The scattering parameter of the finite-range potential (1 − √r)²/√r in two dimensions, |m| = 1, bounded by its Born series

In the continuum in two dimensions, H = −∇² + g v(r) (ħ = 1, mass ½), with v(r) = (1 − √r)²/√r for r < 1 and v = 0 beyond. At zero energy and |m| = 1 the radial function R approaches r − a/r. How tightly do N Born terms confine a at g = 800 and g = −54, and what changes with |m| = 2?

Bounds are rounded outwards (lower ones down, upper ones up), as is the limit on the eigenvalues x, but coefficients in formulas go to the nearest. Percentages, except shares of μ, come from the printed numbers.

Expand R/r = Σ(−g)ⁿfₙ from the free solution f₀ = 1. Later orders are bounded and solve −fₙ₊₁″ − 3fₙ₊₁′/r = v fₙ with fₙ₊₁′(1) = −2fₙ₊₁(1). Then a = m₀g − m₁g² + m₂g³ − …, with mₙ = fₙ₊₁(1).

v f₀ = 1/√r − 2 + √r
f₁ = 1/30 − 4r^(3/2)/21 + r²/4 − 4r^(5/2)/45
m₀ = 1/252 ≈ 0.003968254
v f₁ = 1/(30√r) − 1/15 + √r/30 − 4r/21 + 53r^(3/2)/84 − 491r²/630 + 77r^(5/2)/180 − 4r³/45
f₂ = 1147/1587600 − 2r^(3/2)/315 + r²/120 − 2r^(5/2)/675 + 4r³/315 − 53r^(7/2)/1617 + 491r⁴/15120 − 77r^(9/2)/5265 + 4r⁵/1575
m₁ = 29/540540 ≈ 0.00005365005
m₂ ≈ 8.568550×10⁻⁷, m₃ ≈ 1.426854×10⁻⁸, m₄ ≈ 2.405634×10⁻¹⁰, m₅ ≈ 4.071832×10⁻¹², m₆ ≈ 6.900997×10⁻¹⁴

These are moments of a positive measure μ on the eigenvalues x of the Birman–Schwinger kernel K = √v (−∇²)⁻¹ √v, and a = ∫ g dμ/(1 + gx). Here Tr K = 1/30 ≈ 0.033333 and Tr K³ = 27571/5410805400 ≈ 5.0955×10⁻⁶, which exceeds each x³, so 0 < x < 1/58. For g > −58, Jensen's inequality for dμ shows that (g/252)/(1 + 29g/2145) is below a for repulsion and above it for attraction. For x dμ it gives a ≤ g/252 − (29g²/540540)/(1 + 0.0159712g). For (1 − 58x)dμ, whose mean is (m₁ − 58m₂)/(m₀ − 58m₁) ≈ 0.00461439, it gives a ≥ 0.00116957g/(1 + 0.00461439g) + 0.00279869g/(1 + g/58). With m₀m₂ − m₁² ≈ 5.2189×10⁻¹⁰, m₀m₃ − m₁m₂ ≈ 1.0651×10⁻¹¹ and m₁m₃ − m₂² ≈ 3.1307×10⁻¹⁴, the two-point Gauss rule sharpens the first formula to (g/252 + 0.0000273350g²)/(1 + 0.0204082g + 0.0000599881g²). Decimals are shown rounded, while these formulas, the Born sums and the bounds use unrounded ones. The tables use such rules for N moments, fixing nodes at the ends of the range as needed (Radau, Lobatto), and gaps are relative to a as found by direct integration.

At g = 800 the series diverges, its radius being below m₀/m₁ ≈ 73.97:
N | Born sum | lower | upper | gap
1 | 3.175 | 0.214 | 3.18 | 735%
2 | −31.16 | 0.268 | 0.854 | 145%
3 | 407.5 | 0.350 | 0.683 | 82%
4 | −5437 | 0.370 | 0.513 | 35%
5 | 73390 | 0.378 | 0.436 | 14%
6 | −994000 | 0.3987 | 0.430 | 7.8%
7 | 1.348×10⁷ | 0.3994 | 0.4068 | 1.8%
Direct integration (uncertified) gives 0.4038, so the upper bound has 76% of the slack at N = 4. The hard sphere's a ≤ 1 beats the upper bound up to N = 1.

At g = −54 the sector has no bound state, since 54 < 58:
N | Born sum | lower | upper | gap
1 | −0.2143 | −3.11 | −0.21 | 150%
2 | −0.3707 | −2.49 | −0.79 | 88%
3 | −0.5057 | −2.28 | −1.35 | 48%
4 | −0.6270 | −2.23 | −1.846 | 20%
5 | −0.7374 | −2.15 | −1.923 | 12%
6 | −0.8384 | −2.021 | −1.93473 | 4.5%
7 | −0.9308 | −1.9428 | −1.935344 | 0.39%
Direct integration (uncertified) gives −1.935390, so the four-term sum misses by 68% and the Gauss rule by 4.6%.

With |m| = 2, R approaches r² − a/r², R/r² = Σ(−g)ⁿfₙ, f₀ = 1 and −fₙ₊₁″ − 5fₙ₊₁′/r = v fₙ with fₙ₊₁′(1) = −4fₙ₊₁(1):
v f₀ = 1/√r − 2 + √r
f₁ = 1/60 − 4r^(3/2)/33 + r²/6 − 4r^(5/2)/65
m₀ = 1/1716 ≈ 0.0005827506
v f₁ = 1/(60√r) − 1/30 + √r/60 − 4r/33 + 9r^(3/2)/22 − 369r²/715 + 113r^(5/2)/390 − 4r³/65
f₂ = 877/5405400 − r^(3/2)/495 + r²/360 − r^(5/2)/975 + 4r³/693 − 6r^(7/2)/385 + 369r⁴/22880 − 226r^(9/2)/29835 + 4r⁵/2925
m₁ = 47/24504480 ≈ 1.918017×10⁻⁶
m₂ ≈ 8.890314×10⁻⁹, m₃ ≈ 4.638261×10⁻¹¹
Now Tr K = 1/60 ≈ 0.016667 and Tr K² = 101/2162160 ≈ 0.000046713, so 0 < x < 1/146. For g > −146, 0.000431863g/(1 + 0.00204820g) + 0.000150887g/(1 + g/146) ≤ a ≤ g/1716 − (47g²/24504480)/(1 + 0.00463516g). At g = 800 that is 0.149 ≤ a ≤ 0.206, around the integrated 0.1695, a gap of 34% instead of 82%. The Gauss rule (g/1716 + 1.95305×10⁻⁶ g²)/(1 + 0.00664275g + 6.60760×10⁻⁶ g²) gives a ≥ 0.1627. Numerically, the largest x is 1/175.1 instead of 1/58.97, and its share of μ 39% instead of 73%.